Pairing of 36 active neutrons in the orbits above ²⁰⁸Pb: quasi-spin bounds

Above a frozen core, the model keeps four levels (g9/2, i11/2, j15/2, d5/2) at ε = 0, 0.8, 1.4, 1.6 MeV, with room for Ω = 5, 6, 8, 3 time-reversed pairs. All 36 neutrons are paired (seniority 0). With p_j pairs in level j, and S₊ = Σ S_j₊ creating a pair in any state,
H = 1.6 p₂ + 2.8 p₃ + 3.2 p₄ − G S₊S₋, G = 0.04 MeV.
Bound the lowest energy E in this sector.

Bounds are rounded outwards (lower ones down, upper ones up), and the terms that go into them to the safe side. Gaps come from the printed numbers, unless stated otherwise.

The levels are quasi-spins 5/2, 3, 4, 3/2, with S_j₊S_j₋ = p_j(Ω_j − p_j + 1). The Fermi sea p = (5, 6, 7, 0) gives E ≤ 29.2 − 0.04·(5·1 + 6·1 + 7·2) = 28.2. The total quasi-spin is ≤ 11, so its Casimir gives S₊S₋ ≤ 18·5 = 90 and E ≥ 29.2 − 0.04·90 = 25.6. The state φ that attains 90 fills each level to 9/11, and has energy (9/11)·41.6 − 3.6 ≤ 30.437.

Hole pairs as bosons. The full levels have Σ 2ε_jΩ_j = 41.6, and S₊S₋ = S₋S₊ + 14. Since Ω_j − p_j ≥ S_j₋S_j₊/Ω_j, Cauchy–Schwarz shows that each of the 4 missing pairs takes away at most z, for any z > 3.2 with G Σ Ω_j/(z − 2ε_j) ≤ 1. At z = 3.5207 that sum is 0.04·(5/3.5207 + 6/1.9207 + 8/0.7207 + 3/0.3207) < 1, so E ≥ 41.6 − 0.56 − 4·3.5207 ≥ 26.957.

Two-level pieces. Write H as a sum of three pieces, each with one step of the spectrum and a share of G, so that E is at least the sum of their minima. With q pairs above level k, a piece is tridiagonal in q, for two quasi-spins that Perron–Frobenius makes maximal.
k | piece | quasi-spins | q | lowest ≥
1 | 1.6 q − 0.0004 S₊S₋ | 5/2, 17/2 | 13 to 17 | 20.7719
2 | 1.2 q − 0.0252 S₊S₋ | 11/2, 11/2 | 7 to 11 | 7.0381
3 | 0.4 q − 0.0144 S₊S₋ | 19/2, 3/2 | 0 to 3 | −0.6498
Piece 1 has diagonal (20.772, 22.3744, 23.9784, 25.584, 27.1912) and off-diagonal −0.0004·(√280, √360, √288, √136). Shifted by −20.7719, its pivots are 0.000100, 1.15, 3.21, 4.81, 6.4 > 0.
Piece 2 has diagonal (7.2408, 8.2896, 9.4392, 10.6896, 12.0408) and off-diagonal −0.0252·(√352, √540, √540, √352). Shifted by −7.0381, its pivots are 0.203, 0.149, 0.0952, 0.0507, 0.60 > 0.
Piece 3 has diagonal (−0.5184, −0.3776, −0.1792, 0.0768) and off-diagonal −0.0144·(√108, √204, √192). Shifted by 0.6498, its pivots are 0.131, 0.102, 0.0549, 0.0018 > 0.
Summing all three, E ≥ 27.160.

Cauchy–Schwarz. Here the hole ordering S₊S₋ = S₋S₊ + 14 does better. With weights w = 0.061, 0.144, 0.51, 0.285 of sum 1, S₋S₊ ≤ Σ S_j₋S_j₊/w_j, so H ≥ Σ f_j(p_j) − 0.56 with convex f_j:
f₁ = −(0.04/0.061)(p + 1)(5 − p), increments −1.967, −0.656, 0.656, 1.967, 3.279
f₂ = 1.6 p − (0.04/0.144)(p + 1)(6 − p), increments 0.489, 1.044, 1.600, 2.156, 2.711, 3.267
f₃ = 2.8 p − (0.04/0.51)(p + 1)(8 − p), increments 2.329, 2.486, 2.643, 2.800, 2.957, 3.114, 3.271, 3.427
f₄ = 3.2 p − (0.04/0.285)(p + 1)(3 − p), increments 3.060, 3.340, 3.621
The 18 smallest increments end at 3.271 (next: 3.279) and give p = (4, 6, 7, 1), so E ≥ −3.2787 + 9.6 + 18.9725 + 2.6385 − 0.56 ≥ 27.372.

Barta. No off-diagonal element of H is positive, so E is at least the least local energy Hψ/ψ of any ψ > 0. With the amplitude Π x_j^p_j on each placement of the 18 pairs, Hψ/ψ = Σ 2ε_j p_j − G[18 + (Σ p_j/x_j)(Σ (Ω_j − p_j) x_j)]. For x = 1, 0.5436, 0.2013, 0.09414, the five lowest of the 34 fillings p and the highest are
(1, 6, 8, 3): 41.6 − 0.04·(18 + 83.6467·4) ≥ 27.496
(5, 2, 8, 3): 35.2 − 0.04·(18 + 80.2883·2.1744) ≥ 27.496
(5, 6, 7, 0): 29.2 − 0.04·(18 + 50.8115·0.48372) ≥ 27.496
(5, 6, 4, 3): 30.4 − 0.04·(18 + 67.7758·0.8052) ≥ 27.497
(2, 5, 8, 3): 40 − 0.04·(18 + 82.8071·3.5436) ≥ 27.542
(3, 6, 8, 1): 35.2 − 0.04·(18 + 64.4017·2.18828) ≥ 28.842
So E ≥ 27.496.

The projected BCS state (S₁₊ + 0.51 S₂₊ + 0.15 S₃₊ + 0.072 S₄₊)¹⁸|0⟩/18! has a squared norm of about 4.06×10⁻¹⁴, the t¹⁸ coefficient of (1 + t)⁵ (1 + 0.2601 t)⁶ (1 + 0.0225 t)⁸ (1 + 0.005184 t)³. It has ⟨p⟩ ≈ 4.97, 5.85, 6.05, 1.13 and, from unrounded values, Σ 2ε_j⟨p_j⟩ ≤ 29.92556 and ⟨S₊S₋⟩ ≥ 57.80644, so E ≤ 29.92556 − 0.04·57.80644 ≤ 27.6134. Barta's least and greatest local energies Hψ/ψ for a converged ψ > 0 (34 components, 10 ms) give 27.6110 ≤ E ≤ 27.6111, with ⟨p⟩ ≈ 4.97, 5.85, 6.09, 1.09. That upper bound is a gain of 0.5889 MeV on the sea, of which this projected state misses 0.39%.

The column G = 0.04 gives the gap from each lower bound above to 27.6111, as a share of that gain. The other two use their own gains, and retuned, unrounded bounds.
method | G = 0.01 | G = 0.04 | G = 0.16 | time
Casimir | 2908% | 342% | 55% | <1 ms
bosons | 117% | 111% | 30% | 60 ms
two-level pieces | 623% | 77% | 6.7% | 40 ms
Cauchy–Schwarz | 417% | 41% | 21% | 60 ms
Barta | 131% | 20% | 1.8% | 40 ms